Six spin-½ bosons on Haldane's sphere at 2l = 6 with Gaussian repulsion, total spin 0

N = 6 spin-½ bosons share the 7 orbitals of one Landau level on a sphere, a finite shell with l = 3. That is one flux quantum below the value 2l = (3/2) N − 2 of Halperin's singlet ν = 2/3 state. With n_m the number of pairs of angular momentum 2l − m (spin triplets for even m, singlets otherwise), and Haldane's pseudopotentials V_m as coefficients,
H = 0.745 n₀ + 0.571 n₁ + 0.452 n₂ + 0.372 n₃ + 0.32 n₄ + 0.288 n₅ + 0.273 n₆.
These are the rounded values for exp(−r²/8) in the n = 0 Landau level, with r the chord in magnetic lengths ℓ and radius √3. There is no neutralizing background. Bound the lowest energy E with total spin S = 0.

After allowing for any numerical error, bounds are rounded outwards (lower ones down, upper ones up), and the certificate's constant down. Gaps come from the printed numbers, and the shares of the excess are rounded to sum to 100%.

The 7 numbers n_m ≥ 0 sum to 15, of which S(S + 1)/2 + 3N(N − 2)/8 = 9 are triplets. Spread evenly over the pair states they give 7.808, the mean energy of all 1,176 states with S = S_z = 0. The best S = 0 vector in 500 occupation states (50 ms) gives E ≤ 6.884. Gaps to the upper bound are given as shares of the 0.924 gained below that mean.

Minimizing ⟨H⟩ over mean n_m, under conditions that every state obeys, bounds E from below. The rank-k density multipole has the square G_k = 6 + 2 Σ R_k(m) n_m ≥ 0, where the 6j symbol in R_k(m) = 7(−1)^m{3 3 6−m; 3 3 k} makes it a polynomial in x = (6 − m)(7 − m)/24 − 1: R₁ = x, R₂ = (24 x² + x − 8)/15. The spin density gives G′_k = 18 + 2 (Σ_triplet − 3 Σ_singlet) R_k n_m ≥ 0.
With G₁ alone, the minimum 6.698 has n₁ = 2, n₂ = 9 and n₃ = 4, where R₁ ≈ 0.250, −0.167, −0.500 and G₁ = 0.
With G₁ and G₂ alone, the minimum 6.801 has n₁ = 4.5, n₂ = 7.5, n₅ = 1.5 and n₆ = 1.5, where R₂ ≈ −0.417, −0.500, 0.750, 1.000 and G₁ = G₂ = 0.
Each row gives the bound, and the multipole that its minimum violates most (relative to its constant term), both from unrounded n_m.
conditions | E ≥ | gap | worst multipole | time
G_k, k ≤ 1 | 6.698 | 20% | G₂ = −6.0 | <1 ms
G_k, k ≤ 2 | 6.801 | 9.0% | G₃ = −0.50 | <1 ms
G_k, k ≤ 3 | 6.801 | 9.0% | all ≥ 0 | <1 ms
all G_k, G′_k | 6.801 | 9.0% | all ≥ 0 | <1 ms
Onsager's choice, subtracting the potential's own multipole expansion, gives 6.799 (gap 9.2%).

A rounded certificate for the full linear program subtracts
0.141 G₁ + 0.019 G₂ + 0.001 G₃
from H, leaving the constant −0.96600 and pair energies ≥ 0.51733. So E ≥ 15·0.51733 − 0.96600 ≥ 6.793. The best trial state's excess of 0.091 over that sits, by unrounded values, in G₂ (54%), G₁ (26%), G₃ (9%), n₄ (4%) and n₃ (3%), with the other 4% in smaller terms. The unrounded certificate, which isn't printed, proves the stronger 6.801.

In all, 6.801 ≤ E ≤ 6.884, with the lower bound from the unrounded certificate.

The mean n_m at each optimum, and the structure factor from all the unrounded n_m (uncertified):
m | x | spread evenly | linear program | best trial
0 | 0.75 | 4.18 | 0.08 | 1.74
1 | 0.25 | 3.14 | 4.29 | 2.28
2 | −0.17 | 2.89 | 7.64 | 4.87
3 | −0.50 | 2.00 | 0 | 3.25
4 | −0.75 | 1.61 | 0 | 1.86
5 | −0.92 | 0.86 | 1.71 | 0.47
6 | −1.00 | 0.32 | 1.29 | 0.53
G_k/6 for k = 1, …, 6, linear program: 0, 0, 0, 2.40, 1.27, 1.10.
Best trial: 0.03, 0.42, 1.38, 1.34, 0.95, 1.21.

The same conditions, spin by spin:
S | E ≥ | E ≤
0 | 6.801 | 6.884
1 | 6.801 | 6.864
2 | 6.802 | 6.886
3 | 6.807 | 6.872
No spin is excluded for the ground state. A Zeeman term −B S_z forces S = 3 when B > 0.070.